Spin- and valley-polarized electrons in graphene's n = 2 Landau level at ν = 1/2 with Thomas–Fermi repulsion: bounds in the thermodynamic limit

Spin- and valley-polarized electrons are restricted to graphene's n = 2 Landau level of the infinite plane, at filling ν = 1/2. In units of the magnetic length ℓ and e²/ℓ, the potential's Fourier transform is 2πf(q)/q with f = q/(1 + q), the level's form factor is F(q) exp(−q²/4) with F = 1 − (3/4) q² + (1/16) q⁴, and a uniform background cancels the q = 0 term. Bound e, the least energy per particle of a translation-invariant state.

Bounds are rounded outwards (lower ones down, upper ones up). Gaps come from the printed numbers.

A full level has the exchange energy −X, with X = ½∫ f F² exp(−q²/2) dq ≈ 0.11334 (rounded up), and uniform Hartree–Fock has e₀ = −νX ≈ −0.0567. Fourier components b_G of the local filling add Σ b_G² U(G)/(2ν), where U is the direct minus the exchange potential. These periodic states (the crystals are triangular), averaged over translations, bound e from above. Each shows its first shells with |b_G| > 0.002, with U at the unrounded G, and r collects the other shells and the rounding.
Stripes of wave number 1.1, G ≈ 1.10, 3.30, 5.50: e₀ + 1·[2·0.318²·(−0.118) + 2·0.106²·(−0.072) + 2·0.064²·(−0.009) + r] ≤ −0.0823, with r ≈ −8×10⁻⁵.
Electron crystal, G ≈ 1.90, 3.30, 5.04: e₀ + 1·[6·0.199²·(−0.032) + 6·0.043²·(−0.072) + 12·0.005²·(−0.014) + r] ≤ −0.065, with r ≈ 1×10⁻⁵.
Two-electron bubbles, G ≈ 1.35, 2.33, 2.69: e₀ + 1·[6·0.173²·(−0.101) + 6·0.045²·(−0.045) + 6·0.068²·(−0.069) + r] ≤ −0.078, with r ≈ −0.0017.
Three-electron bubbles, G ≈ 1.10, 1.90, 2.20: e₀ + 1·[6·0.169²·(−0.118) + 6·0.053²·(−0.032) + 6·0.066²·(−0.036) + r] ≤ −0.079, with r ≈ −0.001.

The pair projector on relative angular momentum m has the Fourier transform 4π L_m(q²) exp(−q²/2), with Laguerre's L_m. A positive-definite interaction costs at least its Hartree energy less its self-energy, which for that projector is ν − (−1)^m per particle. Pairs with even m don't occur, so their energies can be changed freely, and the others can be lowered. So add any pair energies w_m with w_m ≤ 0 for odd m and P(q) = f F² + 2q Σ w_m L_m(q²) ≥ 0 for q ≥ 0. Then e ≥ −X − (1/2) Σ_even w_m + (3/2) Σ_odd w_m.
With w₀, …, w₄ = −0.0111, 0, −0.0081, −0.0058, 0, Σ w_m L_m(x) = −0.025 + 0.0336 x − 0.0255 x²/2! + 0.0058 x³/3!, at x = q². An exact root count shows P ≥ 0, with local minima of 3.1×10⁻⁵ at q ≈ 1.23 and 0.0064 at q ≈ 3.08. So e ≥ −0.11334 + (−1/2)·(−0.0192) + (3/2)·(−0.0058) ≥ −0.1125.
With w₀, …, w₆ = −0.0422, 0, −0.0276, −0.0223, −0.0105, 0, 0.0006, Σ w_m L_m(x) = −0.102 + 0.1605 x − 0.1485 x²/2! + 0.0523 x³/3! − 0.0015 x⁴/4! − 0.0036 x⁵/5! + 0.0006 x⁶/6!, at x = q². An exact root count shows P ≥ 0, with local minima of 3.5×10⁻⁵ at q ≈ 1.28 and 0.012 at q ≈ 2.91. So e ≥ −0.11334 + (−1/2)·(−0.0797) + (3/2)·(−0.0223) ≥ −0.1070.

The table gives the best such bound, with w_m to six places, as more m are used, so its rows are separate certificates that can beat the more coarsely rounded working above. It also describes the dual optimum (uncertified): the rings where P = 0, which carry all its structure factor, and its pairs per particle in each channel, which would be 1 without correlations.
m ≤ | e ≥ | gap | first rings, q | pairs, m = 1, 3, … | time
0 | −0.1134 | 121% | – | – | 20 ms
2 | −0.1134 | 121% | – | – | 60 ms
4 | −0.1124 | 118% | 1.23, 3.08 | 0.97, 0 | 0.1 s
6 | −0.1068 | 96% | 1.28, 2.93, 3.89 | 0.89, 0, 1.55 | 0.2 s
8 | −0.1068 | 96% | 1.28, 2.92, 3.89 | 0.89, 0, 1.55, 2.28 | 0.2 s
12 | −0.1068 | 96% | 1.28, 2.92, 3.85 | 0.89, 0, 1.57, 2.05 | 0.2 s
20 | −0.1067 | 95% | 1.28, 2.88, 3.51 | 0.89, 0, 1.61, 1.84 | 0.2 s
32 | −0.1067 | 95% | 1.28, 2.88, 3.52 | 0.89, 0, 1.60, 1.85 | 0.4 s
So −0.1067 ≤ e ≤ −0.0823, with the lower bound from the row m ≤ 20, whose own certificate isn't printed. Gaps are shares of e₀ − (−0.0823) = 0.0256, and include the trial state's error.

Other fillings, with m ≤ 20:
ν | e ≥ | e ≤ | best state tried
1/6 | −0.0609 | −0.0566 | electron crystal
1/4 | −0.0781 | −0.0626 | electron crystal
1/3 | −0.0881 | −0.0736 | two-electron bubbles
2/5 | −0.0957 | −0.0768 | two-electron bubbles